Weighted clusters for the spin-1/2 Heisenberg model on a five-coordinated tetragonal net, J = (1, 0.3, 1)

Spins 1/2 sit on an infinite five-coordinated tetragonal net. Its 3D cell has eight sites (A1 to A8), and A8(0,−1,−1) is A8 shifted by (0,−1,−1) cells. Each cell's 20 bonds form three symmetry classes:
class 1, J₁ = 1: A1–A5, A1–A8(0,−1,−1), A2–A6(−1,0,−1), A2–A7, A3–A6, A3–A7(1,0,−1), A4–A5(0,1,−1), A4–A8 (making chains)
class 2, J₂ = 0.3: A1–A6(−1,0,0), A2–A8(0,0,−1), A3–A5(0,0,−1), A4–A7(1,0,0) (making dimers)
class 3, J₃ = 1: A1–A2, A1–A3, A2–A4, A3–A4, A5–A6, A5–A7(1,−1,0), A6–A8(1,−1,0), A7–A8 (making squares)
H = Σ J Sᵢ·Sⱼ counts each bond once, with ħ = 1. Bound the ground-state energy per site, e.

Bounds are rounded outwards (lower ones down, upper ones up). Unless stated otherwise, gaps and percentages come from the printed numbers.

Let c₁, c₂, c₃ be the means of ⟨S·S⟩ over each class. Then e = c₁ + 0.15 c₂ + c₃. Adding angular momenta shows 2c₁ + 2c₃ ≥ −3/2 on a four-arm star (A1, A2, A3, A5, A8(0,−1,−1)) and 2c₁ + c₂ + 2c₃ ≥ −7/4 on a five-arm star (A1, A2, A3, A5, A6(−1,0,0), A8(0,−1,−1)). Multiplying by 0.35 and 0.15 and summing gives e ≥ −0.7875.

Any state bounds e from above. These repeat a unit along the given cell vectors, perhaps with commuting or disjoint gates on top, so that interval arithmetic can evaluate them on the infinite lattice.
optimized unit | repeated by | e ≤
16 unentangled spins | (1,0,1) (1,0,−1) (0,1,1) | −0.5375 + 10⁻⁶
16 spins with 40 commuting gates exp(−iθSᶻSᶻ), one a bond, in local axes | (1,0,1) (1,0,−1) (0,1,1) | −0.6699
one 16-site cluster | (1,0,1) (1,0,−1) (0,1,1) | −0.6323
one 16-site cluster joined by four 4-site gates | (1,0,1) (1,0,−1) (0,1,1) | −0.6830

For Anderson's cluster bound, spread one cell's total couplings, 8 for c₁, 1.2 for c₂ and 8 for c₃, over the matching terms in a cluster, to make an operator W. Averaged over its symmetry copies, ⟨W⟩ = 8e in the ground state, so e ≥ λ/8 for its lowest eigenvalue λ. The weights can be tuned, and other terms added with weights that cancel over equivalent places, since neither changes that average. These are six of 48 clusters tried with tuned weights, each the best trade-off of bound and simplicity in its size range, except III, picked as a weaker contrast:
I, A1 with four of its five neighbours and one further site: A1, A2, A3, A6(−1,0,0), A8(0,−1,−1), A4
II, A1 with its five neighbours and two further sites: A1, A2, A3, A6(−1,0,0), A8(0,−1,−1), A5, A4, A6
III, a hexagon with two of its 18 neighbours: A1, A2, A7, A4(−1,0,0), A3(−1,0,0), A6(−1,0,0), A7(0,0,−1), A6(−1,0,−1)
IV, A1 with its five neighbours and five further sites: A1, A2, A3, A6(−1,0,0), A8(0,−1,−1), A5, A4, A6(−1,0,−1), A6, A8(0,−1,0), A2(0,0,1)
V, A1 with its five neighbours and seven further sites: A1, A2, A3, A6(−1,0,0), A8(0,−1,−1), A5, A4, A6(−1,0,−1), A6, A5(0,0,−1), A8(0,−1,0), A2(0,0,1), A7
VI, A1 with its five neighbours and eight further sites: A1, A2, A3, A6(−1,0,0), A8(0,−1,−1), A5, A4, A6(−1,0,−1), A6, A5(0,0,−1), A8(0,−1,0), A7(1,−1,0), A4(0,−1,0), A2(0,0,1)

The table has certified lower bounds on e, with the number of free weights in brackets. The gap is from a row's best bound to the best trial state's energy, relative to that energy's magnitude, 0.6830.
cluster | sites | bonds by class | equal weights | tuned weights | added pair terms | added four-site terms | gap | seconds
I | 6 | 1+1+4 | −1.0421 | −0.9099 (3) | −0.8959 (4) | −0.8959 (5) | 31% | 0.1
II | 8 | 3+1+5 | −0.8603 | −0.7758 (6) | −0.7744 (10) | −0.7743 (23) | 13% | 0.3
III | 8 | 4+2+2 | −0.9345 | −0.9343 (1) | −0.9073 (4) | −0.9073 (7) | 33% | 0.2
IV | 11 | 5+1+7 | −0.8802 | −0.7745 (10) | −0.7646 (25) | not run | 12% | 1
V | 13 | 6+2+7 | −0.8479 | −0.7664 (12) | −0.7499 (43) | not run | 9.8% | 15
VI | 14 | 7+3+8 | −0.8670 | −0.7703 (15) | −0.7517 (53) | not run | 10% | 19
On V, tuned weights close 49% of the gap from −0.8479 and added pair terms 10%. The 6 sites of I beat the 8 of III by 0.0114.

Number the sites of V from 1 to 13. Each row's terms share its weight evenly.
for | terms | equal weight | mean in a ground state of that W | tuned weight
c₁ | 1–5 | 4/3 | −0.360 | 2.76
c₁ | 1–6 | 4/3 | −0.391 | 2.8
c₁ | 2–8 | 4/3 | −0.341 | 1
c₁ | 2–13 | 4/3 | −0.447 | 1
c₁ | 3–9 | 4/3 | −0.402 | 0.31
c₁ | 4–12 | 4/3 | −0.546 | 0.13
c₂ | 1–4 | 0.6 | −0.111 | 1.05
c₂ | 3–10 | 0.6 | −0.249 | 0.15
c₃ | 1–2 | 8/7 | −0.273 | 3.58
c₃ | 1–3 | 8/7 | −0.312 | 2.81
c₃ | 2–7 | 8/7 | −0.345 | 0.95
c₃ | 3–7 | 8/7 | −0.414 | 0.26
c₃ | 4–11 | 8/7 | −0.440 | 0.13
c₃ | 5–8 | 8/7 | −0.544 | 0.11
c₃ | 6–9 | 8/7 | −0.515 | 0.16
Equal weights let c₃ be −0.544 on 5–8 but −0.273 on the equivalent 1–2. Tuning gives these two terms the weights 0.11 and 3.6, and both means become −0.359 in a mixture of the tuned W's lowest states. For total Sᶻ = 1/2, 3/2, 5/2, 7/2, 9/2, W's lowest levels are −6.1311, −6.1311, −5.9252, −5.6103, −5.0811, and no other sector goes below the least of them. With these rounded weights, interval Cholesky factorization proves W ≥ −6.1311, so e ≥ −0.7664.

That optimum still tells apart operators that the lattice makes equivalent. Added terms equalize the sets (a), (b) and (c) in turn, each the best of up to four tried, using seven of the 31 further free weights.
set | added terms | mean just before its turn | weight
(a) | S·S on 2–9 | −0.211 | 0.5
(a) | S·S on 3–13 | −0.286 | −0.23
(a) | S·S on 5–7 | −0.320 | −0.27
(b) | S·S on 1–12 | 0.159 | −1.09
(b) | S·S on 4–5 | 0.225 | 0.59
(b) | S·S on 7–12 | 0.209 | 0.27
(b) | S·S on 9–10 | 0.207 | 0.23
(c) | S·S on 2–10 | −0.152 | 0.44
(c) | S·S on 4–7 | −0.276 | −0.13
(c) | S·S on 6–12 | −0.311 | −0.31
The 15 earlier weights are now 2.31, 2.37, 1.59, 1.59, 0.17, −0.03, 1.13, 0.07, 3.82, 2.31, 1.52, 0.17, 0, 0.1, 0.08. With this rounding, W ≥ −6.0417, so e ≥ −0.7553, a gain of 0.0111. With unrounded weights, the three steps bring 29%, 32% and 39% of the gain. The table's −0.7499 comes from a separate certificate, with all 43 free weights tuned to seven decimals.

The best lower bound is the table's entry for V with added pair terms, whose certificate isn't printed. So −0.7499 ≤ e ≤ −0.6830, which is 0.1455 to 0.2124 below the unentangled state's −0.5375. Quantum Monte Carlo on 768 sites at temperature 1/40 gives an uncertified −0.6892 ± 0.0001, 91% of the way from the lower bound to the upper.
uncertified mean | optimum of cluster V | best trial state | difference × coefficient in e
c₁ | −0.3675 | −0.3215 | 0.0460
c₂ | −0.1931 | −0.1789 | 0.0021
c₃ | −0.3534 | −0.3347 | 0.0187
The last column adds up to 0.0668, which differs from cluster V's gap of 0.0669 owing to rounding.

Retuning cluster V, without added terms, at other values of J₂ gives these bounds, beside its uncertified means:
J₂ | e ≥ | c₁ | c₂ | c₃
−0.3 | −0.7654 | −0.38 | 0.20 | −0.36
−0.1 | −0.7472 | −0.38 | 0.15 | −0.36
0.1 | −0.7482 | −0.38 | −0.15 | −0.36
0.5 | −0.7898 | −0.37 | −0.26 | −0.36
0.7 | −0.8176 | −0.36 | −0.30 | −0.35
1.1 | −0.8849 | −0.35 | −0.37 | −0.33
Used as a trial state at another J₂, the original ground state has energy e + (0.5 c₂)(J₂ − 0.3), which can't be below that row's bound. Since e ≤ −0.6830, J₂ = 1.1 gives c₂ ≥ (−0.8849 + 0.6830)/0.4 ≥ −0.505.